Finite-size gap criteria for a 6-state chain with a matrix-product ground state

On an infinite chain with the states |0⟩, |1⟩, |2⟩, |3⟩, |4⟩, |5⟩, Ω has amplitudes ⋯A(s₁)A(s₂)⋯, where
A(0) = [[0,0,0], [0,0,0], [1,0,0]]
A(1) = [[0,0,0], [1,0,0], [0,−1,0]]
A(2) = [[0,0,0], [0,0,1], [0,0,0]]
A(3) = [[0,0,0], [0,1,0], [0,0,1]]
A(4) = [[0,1,0], [0,0,1], [0,0,0]]
A(5) = [[0,0,0], [1,0,0], [0,1,0]]
In H = Σhᵢ, each h projects 2 adjacent sites on the kernel of their density matrix in Ω. Bound the bulk gap Δ.

All bounds are rounded outwards (lower ones down, upper ones up). The percentage width comes from the printed bounds, as does the percentage after “at least”, which is rounded down.

The entries of A(s₁)A(s₂) give the 2-site states that occur in Ω:
(1,1): |41⟩ + |45⟩
(1,2): |43⟩
(1,3): |42⟩ + |44⟩
(2,1): |20⟩ + |31⟩ + |35⟩ + |40⟩
(2,2): |14⟩ − |21⟩ + |25⟩ + |33⟩ − |41⟩ + |45⟩ + |54⟩
(2,3): |23⟩ + |32⟩ + |34⟩ + |43⟩
(3,1): −|11⟩ − |15⟩ + |30⟩ + |51⟩ + |55⟩
(3,2): |04⟩ − |13⟩ − |31⟩ + |35⟩ + |53⟩
(3,3): −|12⟩ − |14⟩ + |33⟩ + |52⟩ + |54⟩
They span 9 of 36 dimensions. Products of length 2 span all 3×3 matrices and 3 sites have exactly 9 zero-energy states. So on any longer stretch those differ only by their end indices, and Ω is the infinite chain's only one. The range of h is the orthogonal complement, spanned by these orthogonal vectors (squared norms in brackets):
φ₁ = |00⟩ (1); φ₂ = |01⟩ (1); φ₃ = |02⟩ (1); φ₄ = |03⟩ (1); φ₅ = |05⟩ (1); φ₆ = |10⟩ (1); φ₇ = |22⟩ (1); φ₈ = |24⟩ (1); φ₉ = |50⟩ (1)
φ₁₀ = |04⟩ + |13⟩ (2); φ₁₁ = |20⟩ − |40⟩ (2); φ₁₂ = |04⟩ − |13⟩ + |31⟩ − |35⟩ (4); φ₁₃ = |20⟩ − |31⟩ − |35⟩ + |40⟩ (4); φ₁₄ = |04⟩ − |13⟩ − |31⟩ + |35⟩ − 4|53⟩ (20)
φ₁₅ = |11⟩ − |15⟩ (2); φ₁₆ = |30⟩ − |51⟩ (2); φ₁₇ = |11⟩ + |15⟩ + |30⟩ + |51⟩ (4); φ₁₈ = |11⟩ + |15⟩ − |30⟩ − |51⟩ + 4|55⟩ (20)
φ₁₉ = |12⟩ + |52⟩ (2); φ₂₀ = |21⟩ + |25⟩ (2); φ₂₁ = |33⟩ − |54⟩ (2); φ₂₂ = |21⟩ − |25⟩ − |41⟩ + |45⟩ (4); φ₂₃ = 2|14⟩ + |21⟩ − |25⟩ + |33⟩ + |41⟩ − |45⟩ + |54⟩ (10); φ₂₄ = 10|12⟩ − 8|14⟩ + |21⟩ − |25⟩ + 6|33⟩ + |41⟩ − |45⟩ − 10|52⟩ + 6|54⟩ (340)
φ₂₅ = |23⟩ − |32⟩ (2); φ₂₆ = |23⟩ + |32⟩ − 2|34⟩ (6)
φ₂₇ = |42⟩ − |44⟩ (2)

H² is H plus anticommutators, and only those of overlapping terms can be negative. Projectors obey {h₁,h₂} ≥ −c(h₁ + h₂), where c² is the largest eigenvalue x < 1 of h₁h₂. Its distinct blocks with such an x above 0, with the inner products of the unnormalized vectors:
On the 23 states connected to |004⟩ h₁ and h₂ have ranks 19 and 19; (100x − 13)(x − 1)¹⁵ = 0; x = 13/100
On the 37 states connected to |012⟩ h₁ and h₂ have ranks 29 and 29; (425x − 93)(x − 1)²²(1700x² − 449x + 24) = 0; x = 93/425
On the 35 states connected to |042⟩ h₁ and h₂ have ranks 23 and 23; (2x − 1)(x − 1)¹⁴(325125x³ − 368550x² + 128395x − 13686) = 0; x = 0.571
On the 39 states connected to |043⟩ h₁ and h₂ have ranks 27 and 28; (x − 1)¹⁸(122825x² − 54230x + 4653)(2550x³ − 2355x² + 559x − 34) = 0; x = 0.591
On the 30 states connected to |122⟩ h₁ and h₂ have ranks 20 and 20; (2x − 1)(x − 1)¹²(44217x³ − 48875x² + 15316x − 1158) = 0; x = 0.603
φ₇|3⟩, φ₂₅|2⟩, φ₂₅|4⟩, φ₂₆|2⟩, φ₂₆|4⟩ against |3⟩φ₇, |3⟩φ₈, |2⟩φ₂₅, |2⟩φ₂₆, |3⟩φ₂₇: [[0,0,1,1,0], [−1,0,−1,1,0], [0,−1,0,−2,0], [1,0,−1,1,−2], [0,1,0,−2,2]]; (9x − 5)(x − 1)³ = 0; x = 5/9
φ₂₇|2⟩, φ₂₇|4⟩ against |4⟩φ₇, |4⟩φ₈, |4⟩φ₂₇: [[1,0,−1], [0,1,1]]; (2x − 1)(x − 1) = 0; x = 1/2
φ₂₇|3⟩ against |4⟩φ₂₅, |4⟩φ₂₆: [[1,1]]; 3x − 1 = 0; x = 1/3
So c ≤ 0.777: H² ≥ (1 − 2c)H has coefficient −0.554 and fails.

Finite-size criteria. Let εₘ be the least nonzero level of m consecutive terms. Here ε₃ ≥ 0.1757, so for weights wⱼ the translates of (Σwⱼhⱼ)² sum to at least ε₃(Σwⱼ)²H/3, by Cauchy–Schwarz. That sum counts the products of terms n apart with weight qₙ = Σwⱼwⱼ₊ₙ. Compared with q₁H², it lacks only products of commuting terms, which are ≥ 0, and h² = h bounds its excess.
Knabe's flat weights: w = (1, 1, 1), q = (3, 2, 1), so 2H² + H ≥ (3²/3)·0.1757H, which is empty unless ε₃ > 1/3.
Gosset and Mozgunov's j(m + 1 − j): w = (3, 4, 3), q = (34, 24, 9), so 24H² + 10H ≥ (10²/3)·0.1757H, which is empty unless ε₃ > 3/10.

The transfer map E(X) = ΣA(s)XA(s)ᵀ is [[0,1,0], [2,1,2], [1,2,1]] on X₁₁,X₂₂,X₃₃, [[0,1], [0,1]] on X₁₂,X₂₃ (likewise transposed) and 0 on X₁₃ (likewise transposed). From x⁵(x − 1)²(x² − 2x − 5) = 0 its top eigenvalue is λ = 1 + √6, with left eigenvector L = diag(1, 1.225, 1) and right R = diag(1, 3.449, 3.225). The next in modulus is −1.45, so the correlation length is 1.15.

Upper bound. Superpose, with phases zˣ = e^(ikx), the states in which site x has B in place of A, where B(0) = 0, B(1) = 0, B(2) = e₂₂, B(3) = e₃₂, B(4) = 2e₂₂, B(5) = 0 in matrix units eᵢⱼ. A term of H feels only the copies with B under it, and each φ with N ≠ 0 contributes (from unrounded λ, L and R, here and below):
φ | N = ⟨φ|BA + zAB⟩ | tr(N†LNR)/‖φ‖²
φ₇ | e₂₃ | 3.9495
φ₈ | e₂₃ | 3.9495
φ₁₃ | −2e₃₁ | 1.0000
φ₂₀ | 2e₂₁ | 2.4495
φ₂₁ | (1−z)e₃₂ | 3.4495 − 3.4495 cos k
φ₂₃ | (1−z)e₃₂ | 0.68990 − 0.68990 cos k
φ₂₄ | (6+14z)e₃₂ | 2.3538 + 1.7045 cos k
φ₂₅ | e₂₂ − e₃₃ | 3.7247
φ₂₆ | (1−2z)e₂₂ − e₃₃ | 4.0581 − 2.8165 cos k
φ₂₇ | −ze₁₂ | 1.7247
The sum 27.349 − 5.2514 cos k, over λ²tr(LR) = 100.54, is the energy per site: 0.2198 at k = 0. Copies 0,1,2,3 sites apart overlap by 0.843, 0.160, 0.0465, 0.0135, and the Fourier sum of all overlaps is the squared norm per site, 1.295. So Δ ≤ 0.170. The single mode Σₓe^(ikx)(Oₓ − ⟨O⟩)Ω with O = |3⟩⟨5| and k = 0 gives 0.607. Optimizing B on 1, 2 sites (45, 270 parameters, 0.1 s) gives Δ ≤ 0.168, 0.158 at k = 0.

The lower bounds from each length follow, but no length makes a finite-size criterion positive. A semidefinite program also finds a γ for which H² − γH splits into positive m-term pieces and positive distant products, so Δ ≥ γ.
m | largest matrix | εₘ ≥ | unknowns in the program | γ | seconds
2 | 39 | 0.2236 | 59 | fails (≈ −0.14) | 0.08
3 | 220 | 0.1757 | 2684 | 0.139 | 9

So 0.139 ≤ Δ ≤ 0.158, a width of 12% of the upper bound. The level ε₃ exceeds Δ by at least 11%.